The 5dδ level of SH¹⁶⁺ at R = 3 bohr

An electron in ℝ³ has H = −½Δ − 16/r_A − 1/r_B in atomic units, with A and B fixed 3 apart. In ξ = (r_A+r_B)/3 and η = (r_B−r_A)/3, 5dδ has axial angular momentum m = 2, 2 nodes in ξ and no node in η. We enclose the 5dδ eigenvalue E.

Bounds are rounded outwards (lower ones down, upper ones up). Gaps and percentages come from the printed numbers, unless stated otherwise.

At R = 0 the level is the 5d state of charge 17, at −289/50. At large R, 5dδ becomes A's n = 5 parabolic state with n₁ = 2, n₂ = 0, at −128/25. The multipole series −128/25 − 1/R + 15/(16R²) estimates −5.349, without proof.

With E = −(2/9)p², 2r_Ar_B(H−E) splits into
X = −∂(ξ²−1)∂ + 4/(ξ²−1) + p²(ξ²−1) − 51ξ on ξ > 1 and Y = −∂(1−η²)∂ + 4/(1−η²) + p²(1−η²) − 45η on |η| < 1.
Let α be X's third eigenvalue, and β Y's lowest. Both grow with p, and they cancel at the p of 5dδ. So any p and λ with α ≥ λ ≥ −β prove E ≥ −(2/9)p², and the reverse inequalities prove the reverse.

For a lower bound take p = 4.93 and λ = 5.7, and put ν = 51/2p = 150/29 and x = 9.86(ξ−1). Expand in Laguerre functions, f = x e^(−x/2) Σ cₖLₖ⁽²⁾(x), whose squared norms go as the binomials C(k+2,2). X is the diagonal 19.72(k+3/2) − ν(ν−1) − 51, plus D†D with D = x d/dx + x/2 − 121/29, minus 19.72/(x+19.72). D†D is a sum of squares that link neighbouring k. The last term is −1 plus more squares, since f²x/(x+19.72) is the minimum of (f−d)² + xd²/19.72 over a second series d with coefficients dₖ. Dropping the squares that reach k ≥ 4 can only lower X − 5.7. It leaves a diagonal tail ≥ 29.1 and this form, exact in the proof and rounded here:
−49.70c₀² − 89.94c₁² − 61.57c₂² + 94.59c₃² + (3.172c₀ + 3c₁)² + 3(2.172c₁ + 4c₂)² + 6(1.172c₂ + 5c₃)² + (c₀ − d₀)² + 3(c₁ − d₁)² + 6(c₂ − d₂)² + 10(c₃ − d₃)² + 0.1521(d₀ − d₁)² + 0.6085(d₁ − d₂)² + 1.521(d₂ − d₃)².
Gaussian elimination, here and below on the exact form, gives the pivots 1.15 (d₀), −39.5 (c₀), 3.74 (d₁), −64.0 (c₁), 8.03 (d₂), 6.52 (c₂), 11.0 (d₃), 63.6 (c₃). Each negative one counts an eigenvalue under λ, and with 2 negative pivots, α ≥ 5.7.

On series Σ (2l+1)uₗPₗ⁽²⁾(η) of associated Legendre functions, Y + 5.7 has the form Σ C(l+2,4)[(2l+1)(l²+l−39.3)uₗ² + 45(l+3)(uₗ−uₗ₊₁)² + 24.3049(l+3)(l+4)(uₗ−uₗ₊₂)²/(2l+3)]. Dropping the squares that reach l ≥ 10 leaves a tail ≥ 70.7 and this symmetric 8×8 band matrix:
l | diagonal | to l+1 | to l+2 | pivot
2 | 162.7 | −225 | −104.2 | 163
3 | 1187 | −1350 | −567.1 | 875
4 | 5430 | −4725 | −1856 | 2813
5 | 19023 | −12600 | −4711 | 7134
6 | 55471 | −28350 | −10208 | 16746
7 | 141140 | −56700 | −19816 | 46493
8 | 287597 | −103950 | – | 141766
9 | 441655 | – | – | 298314
With no negative pivot, β ≥ −5.7 and E ≥ −(2/9)(4.93)² ≥ −5.402.

For an upper bound keep every square, but set the coefficients with k ≥ 4 or l ≥ 10 to zero, which can only raise α and β. At p = 4.9, λ = 5.5 and ν = 255/49, X − 5.5 gives
−49.98c₀² − 91.14c₁² − 64.67c₂² + 88.22c₃² + (3.204c₀ + 3c₁)² + 3(2.204c₁ + 4c₂)² + 6(1.204c₂ + 5c₃)² + 10(0.2041c₃)² + (c₀ − d₀)² + 3(c₁ − d₁)² + 6(c₂ − d₂)² + 10(c₃ − d₃)² + 0.1531(d₀ − d₁)² + 0.6122(d₁ − d₂)² + 1.531(d₂ − d₃)² + 3.061d₃²,
with pivots 1.15 (d₀), −39.6 (c₀), 3.75 (d₁), −64.7 (c₁), 8.05 (d₂), 4.06 (c₂), 14.0 (d₃), −72.6 (c₃), so α < 5.5. Y + 5.5 gives Σ C(l+2,4)[(2l+1)(l²+l−39.5)uₗ² + 45(l+3)(uₗ−uₗ₊₁)² + 24.01(l+3)(l+4)(uₗ−uₗ₊₂)²/(2l+3)], which is about −130683 at (u₂, u₃, u₄, u₅, u₆, u₇, u₈, u₉) = (200, 118, 59, 26, 10, 3, 1, 0). So β < −5.5 and E < −5.335.

Keeping N Laguerre and L Legendre terms, and tuning p, gives these bounds on E. The spreads are the distances between the two bounds on α, and on β, at the true p.
N | L | α spread | β spread | lower | upper | gap/(−E) | time
0 | 0 | – | – | −11.4 | none | – | 7 ms
4 | 2 | 0.001 | 44 | −9.06 | −4.22 | 90% | 7 ms
4 | 4 | 0.001 | 17 | −7.03 | −5.15 | 35% | 8 ms
4 | 6 | 0.001 | 2 | −5.54 | −5.34 | 3.7% | 6 ms
4 | 8 | 0.001 | 0.04 | −5.3660 | −5.3623 | 0.069% | 7 ms
4 | 10 | 0.001 | 0.0004 | −5.36275 | −5.36259 | 0.0030% | 7 ms
5 | 12 | 7×10⁻⁶ | 2×10⁻⁶ | −5.36264263 | −5.36264186 | 1.4×10⁻⁵% | 8 ms
6 | 14 | 1×10⁻⁷ | 3×10⁻⁹ | −5.3626420936 | −5.3626420837 | 1.8×10⁻⁷% | 9 ms
The first row, with no squares, solves 14p + 25.5/p − 650.25/p² = 91. With long cuts but one whole group of squares omitted, the bound is −6.62 without 45(1−η) (23% too low), −6.60 without p²(1−η²) (23% too low), −6.24 without D†D (16% too low) and −5.383 without the differences of the dₖ (0.38% too low). The estimate −5.349 was 0.25% too high.

Uncertified, the eigenfunctions of X and Y for 5dδ have ⟨ξ⟩ = 1.684, ⟨ξ²⟩ = 3.126, ⟨η⟩ = 0.761 and ⟨η²⟩ = 0.597. So ⟨1/r_A⟩ = (2/3)(1.684 + 0.761)/(3.126 − 0.597) = 0.645, ⟨1/r_B⟩ = (2/3)(1.684 − 0.761)/(3.126 − 0.597) = 0.243. Their unrounded values give ⟨−½Δ⟩ = 5.19 and, by the virial theorem, dE/dR = 0.057.

Stretching SH¹⁶⁺ in 5dδ, cuts that reach a gap of 0.01% before rounding give:
R | p | N | L | E
1.5 | 2.5 | 4 | 7 | [−5.4913, −5.4908]
3 | 4.9 | 4 | 9 | [−5.3631, −5.3625]
5 | 8.1 | 4 | 12 | [−5.2850, −5.2847]
8 | 13 | 4 | 14 | [−5.2313, −5.2306]
12 | 19 | 4 | 18 | [−5.1971, −5.1968]
25 | 40 | 4 | 25 | [−5.1588, −5.1584]